Second-order bounds on the kinetic energy of cyanogen chloride

Cyanogen chloride, ClCN, is linear, in the order Cl–C–N along z. It has Cl–C = 1.64 Å and C–N = 1.16 Å. Ĥ is the Coulomb Hamiltonian of 10 electrons (20 more are frozen) in 8 orbitals: 2π⁴ 9σ² 3π⁴ of Hartree–Fock (RHF) in cc-pVDZ, and the span of their 3 most occupied MP2 natural virtuals. Its rounded integrals define a finite-basis problem, not the continuum one. Energies are in Eh, with totals counted from E(RHF) = −551.789 Eh. The Fock levels are 2π −0.596 (61% on Cl), 9σ −0.585 (88% on N), 3π −0.465 (42% on N), 4π 0.305 (50% on C) and 10σ 0.890. Percentages are uncertified weights of orbitals on atoms and, below, of vectors in excitations i → a of the RHF determinant (only the largest are listed).

ψ is the lowest of 326 ¹A₁ states (in C₂v), and A is the kinetic energy, ½Σp² over the 10 active electrons (in Eh). Operators are projected on these states. Enclose ⟨A⟩ in ψ with a width quadratic in the error of the trial states φ: the normalized Møller–Plesset wavefunctions through a given order. A sharp floor under the second level may be used. Bounds are rounded outwards. Widths are taken from the printed bounds; other table entries, intermediate steps and diagnostics use unrounded values.

As exceptions, shares of the width and ratios quoted in the text come from the printed numbers. The bound s on the sine of φ's angle to ψ is rounded up.

The one-electron matrix of A has the rounded eigenvalues 1.23 (×2), 1.75, 2.23 (×2), 2.87 (×2), 3.93. Filling the unrounded ones from either end with 5 pairs gives A₋ = 17.3 ≤ A ≤ A₊ = 28.3. The second ¹A₁ level (87% 3π → 4π), rounded down, is β = 0.308. A verified Cholesky factorization of Ĥ − β plus a rank-one term proves that only ψ lies below it (this step needs the whole matrix, and is not timed below). Let E and a be the means in φ, r = (Ĥ − E)φ, σ = ‖r‖ and f = (A − a)φ. By Temple and Eckart, the sine of φ's angle to ψ is at most s = σ/√(σ² + (β − E)²).

For x ⊥ φ, subtracting [Ĥ, |x⟩⟨φ| − |φ⟩⟨x|] from A leaves ⟨A⟩ unchanged since ψ is an eigenstate (the hypervirial theorem). In φ, the mean becomes a′ = a − 2⟨r, x⟩ and the spread ρ = ‖f − Kx‖, where K is Ĥ − E projected off φ. Splitting ψ along and across φ then puts ⟨A⟩ between a′ ∓ 2sρ + s²(A∓ − a′ ∓ 2σ‖x‖), and solving Kx ≈ f removes the term linear in s.

Order 3 has E = −0.1061 and σ = 0.01716, so s = 0.01716/√(0.01716² + 0.4141²) ≈ 0.042. It has a = 18.9240, ‖f‖ = 1.381 and ⟨r, f⟩ = −0.00377. On f, K has mean 1.2249 and root mean square 1.3042, so the best multiple is x = (1.2249/1.3042²) f = 0.720 f, with ρ = 1.381×√(1 − (1.2249/1.3042)²) ≈ 0.474. With x minimizing ρ among m vectors f, Kf, …:
m | ms | ρ | ‖x‖ | a′ | 2sρ | lower | upper
0 | – | 1.38 | 0 | 18.9240 | 0.114 | 18.80 | 19.06
1 | 1 | 0.474 | 0.995 | 18.9294 | 0.0393 | 18.887 | 18.985
2 | 5 | 0.214 | 1.23 | 18.9304 | 0.0177 | 18.909 | 18.965
4 | 10 | 0.0839 | 1.34 | 18.9308 | 0.00695 | 18.920 | 18.954
8 | 14 | 0.00710 | 1.38 | 18.9311 | 0.000588 | 18.927 | 18.948
16 | 20 | 3.38×10⁻⁵ | 1.38 | 18.9311 | 2.80×10⁻⁶ | 18.928 | 18.948

At m = 8 the bounds are 18.9311 − 0.000588 − 0.00171×(1.63 + 0.047) and 18.9311 + 0.000588 + 0.00171×(9.37 + 0.047). The two terms in ρ are then 5.6% of the width, against 88% at m = 0. The last x is 53% 2π → 4π, 28% 9σ → 10σ and 6.8% 2π 3π → 4π², and its largest contributions to a′ − a are 0.0039 (2π 3π → 4π²), 0.0020 (3π² → 4π²) and −0.0011 (9σ → 10σ).

Diagonalization gives 18.93171, from which these errors are counted. Each row uses the first m within 15% of its best width (before clipping to A's range), and the last column divides its width by 0.150, the distance from RHF's 18.782 to the uncertified true 18.932 (A₋ or A₊ marks a bound no better than that):
φ | dimension | σ | s | error of a | of the last a′ | width at m = 0 | m used | lower | upper | relative width
RHF | 1 | 0.436 | 0.817 | −0.15 | −0.17 | 11 | 2 | A₋ | 26.5 | 61
order 1 | 43 | 0.155 | 0.358 | −0.016 | −0.018 | 3.4 | 4 | 18.5 | 20.3 | 12
order 2 | 249 | 0.0387 | 0.0932 | −0.015 | −0.0027 | 0.62 | 8 | 18.912 | 19.013 | 0.67
order 3 | 326 | 0.0172 | 0.0414 | −0.0077 | −0.00061 | 0.26 | 8 | 18.927 | 18.948 | 0.14
order 4 | 326 | 0.00860 | 0.0208 | −0.0035 | −0.00015 | 0.12 | 8 | 18.9305 | 18.9360 | 0.037
order 6 | 326 | 0.00278 | 0.00672 | −0.00084 | −9.2×10⁻⁶ | 0.038 | 16 | 18.93163 | 18.93213 | 0.0033
order 8 | 326 | 0.00125 | 0.00302 | −0.00020 | −5.8×10⁻⁷ | 0.017 | 16 | 18.93169 | 18.93180 | 0.00073

From order 1 to order 8, s falls 120-fold, the plain width 200-fold and the corrected one 16000-fold. The RHF value, 18.781651, is first excluded by order 2, and order 8 proves that correlation in this space raises ⟨A⟩ by 0.15003 to 0.15015 Eh. Of the uncertified shift, 0.150, changes of occupation (chiefly 2π −0.031, 9σ −0.020, 3π −0.083, 4π +0.119 and 10σ +0.015) supply 0.118. The other 0.032 is off-diagonal, A_pq times the density matrix, with its largest terms from 2π–3π (4×0.479×0.0246 ≈ 0.047) and 9σ–10σ (2×0.746×(−0.0159) ≈ −0.024).

Changing Cl–C from 1.64 Å, with new orbitals, order 8 gives:
Cl–C | RHF | range | s | m | ρ | a′ | lower | upper
1.40 Å | 18.88 | [17.2, 28.6] | 0.0016 | 16 | 2.4×10⁻⁵ | 19.017110 | 19.017105 | 19.017133
1.90 Å | 18.76 | [17.5, 27.8] | 0.0036 | 16 | 1.8×10⁻⁵ | 18.91152 | 18.91150 | 18.91164
2.20 Å | 18.58 | [17.76, 26.14] | 0.0051 | 16 | 6.7×10⁻⁵ | 18.77075 | 18.77072 | 18.77094
2.60 Å | 18.25 | [17.39, 25.67] | 0.012 | 16 | 0.0010 | 18.6392 | 18.6390 | 18.6402

So ⟨A⟩ falls at each step from 1.40 Å to 2.60 Å.